Rydberg blockade on a 36-site patch of the maple-leaf lattice, at detuning Δ = 1.5

36 atoms sit on a triangular grid of spacing 1 (dots are empty):
 .   .   .   1   .   .   .   .
   .   2   3   4   .   .   .
 .   5   .   6   7   .   .   .
   8   9  10  11  12  13   .
14  15  16  17   .  18  19  20
  21   .  22  23  24  25  26
27  28  29  30  31  32   .  33
   .  34  35   .   .   .   .
 .   .   .  36   .   .   .   .
A radius of 1.3 blockades 70 pairs. No such pair may be doubly excited. In units of half the Rabi frequency, H = −Σ σˣᵢ − Δk on the allowed configurations, where k counts excited atoms and Δ = 1.5. Bound the lowest energy E₀.

Bounds, including those on Hψ/ψ, ⟨k⟩ and the cliques' levels, are rounded outwards (lower ones down, upper ones up). Widths come from the printed bounds.

Keeping the blockade only inside the cliques {1,3,4}, {2,5}, {6,7,11}, {8,14,15}, {9,10,16}, {12,13,18}, {17,22,23}, {19,20,26}, {21,27,28}, {24,25,32}, {29,34,35}, {30,31}, {33}, {36} enlarges the space, which can only lower the energy. Each clique is then a superatom whose drive grows as √size, with lowest level −(1.5 + √(2.25 + 4×3))/2 > −2.638, −(1.5 + √(2.25 + 4×2))/2 > −2.351 and −(1.5 + √(2.25 + 4×1))/2 = −2, so E₀ ≥ −10×2.638 − 2×2.351 − 2×2 = −35.082. Keeping it inside the larger parts {1…18} and {19…36}, with 1645 and 2294 states, certified diagonalization gives E₀ ≥ −15.019 − 16.551 = −31.57.

Off-diagonal elements are ≤ 0, so E₀ ≥ min Hψ/ψ for any ψ > 0 (Barta). The N(k) configurations with k excitations leave at most F(k) atoms free to be excited. Take ψ = 0.92ᵏ. Then Hψ/ψ (last column) is lowest for an excited set that leaves the most free:
k | N | F | −k/0.92 − 1.5k − 0.92F ≥
0 | 1 | 36 | −33.12
1 | 36 | 34 | −33.87
2 | 560 | 32 | −34.62
3 | 4957 | 30 | −35.37
4 | 27,698 | 27 | −35.19
5 | 102,561 | 25 | −35.94
6 | 257,419 | 22 | −35.77
7 | 441,070 | 20 | −36.51
8 | 513,798 | 17 | −36.34
9 | 401,292 | 14 | −36.17
10 | 205,012 | 11 | −35.99
11 | 65,734 | 8 | −35.82
12 | 12,276 | 6 | −36.57
13 | 1136 | 3 | −36.4
14 | 32 | 0 | −36.22
So this ψ gives E₀ ≥ −36.57. From above, ψ = 1.2ᵏ weights the rows by N×1.44ᵏ, mostly k = 5 (1.5%), k = 6 (5.5%), k = 7 (13.6%), k = 8 (22.9%), k = 9 (25.7%), k = 10 (18.9%), k = 11 (8.7%) and k = 12 (2.4%). The unrounded weights give ⟨k⟩ ≥ 8.702, so E₀ ≤ −(1.5 + 2/1.2)⟨k⟩ ≤ −27.55.

Now let ψ be any function of k. Barta gives E₀ ≥ −36.15 if every ratio r(k) = ψ(k+1)/ψ(k) has F(k)r(k) ≤ 36.15 − 1.5k − k/r(k−1). Rounding each down:
  r(0) = 36.15/36 → 1.004
  r(1) = (36.15 − 1.5 − 1/1.004)/34 → 0.989
  r(2) = (36.15 − 3 − 2/0.989)/32 → 0.972
  r(3) = (36.15 − 4.5 − 3/0.972)/30 → 0.952
  r(4) = (36.15 − 6 − 4/0.952)/27 → 0.961
  r(5) = (36.15 − 7.5 − 5/0.961)/25 → 0.937
  r(6) = (36.15 − 9 − 6/0.937)/22 → 0.943
  r(7) = (36.15 − 10.5 − 7/0.943)/20 → 0.911
  r(8) = (36.15 − 12 − 8/0.911)/17 → 0.904
  r(9) = (36.15 − 13.5 − 9/0.904)/14 → 0.906
  r(10) = (36.15 − 15 − 10/0.906)/11 → 0.919
  r(11) = (36.15 − 16.5 − 11/0.919)/8 → 0.96
  r(12) = (36.15 − 18 − 12/0.96)/6 → 0.941
  r(13) = (36.15 − 19.5 − 13/0.941)/3 → 0.944
and finally 36.15 − 21 − 14/0.944 ≈ 0.32 ≥ 0. This is a tridiagonal eigenproblem with squared off-diagonals (k+1)F(k) = 36, 68, 96, 120, 135, 150, 154, 160, 153, 140, 121, 96, 78, 42. Rayleigh's upper bound replaces F(k) by its mean (k+1)N(k+1)/N(k), giving 36, 62.2, 79.7, 89.4, 92.6, 90.4, 84.0, 74.6, 63.3, 51.1, 38.8, 26.9, 15.6, 5.52.

Barta's and Rayleigh's bounds, each optimized separately, with parameters counted after symmetry and widths relative to the 6.66 that driving provably gains below −21:
  ψ(k), from the two tridiagonal eigenvalues (14 parameters): [−36.15, −27.66], 127%
The larger parts do better from below, and narrow that to [−31.57, −27.66], 59%.

Elsewhere ψ(k) gives [−8.08, −7.27] at Δ = −4, [−23.39, −17.65] at Δ = 0, [−41.27, −32.55] at Δ = 2 and [−282.09, −280.27] at Δ = 20. For large Δ the ends approach −14Δ − 42/Δ and −14Δ − 5.52/Δ.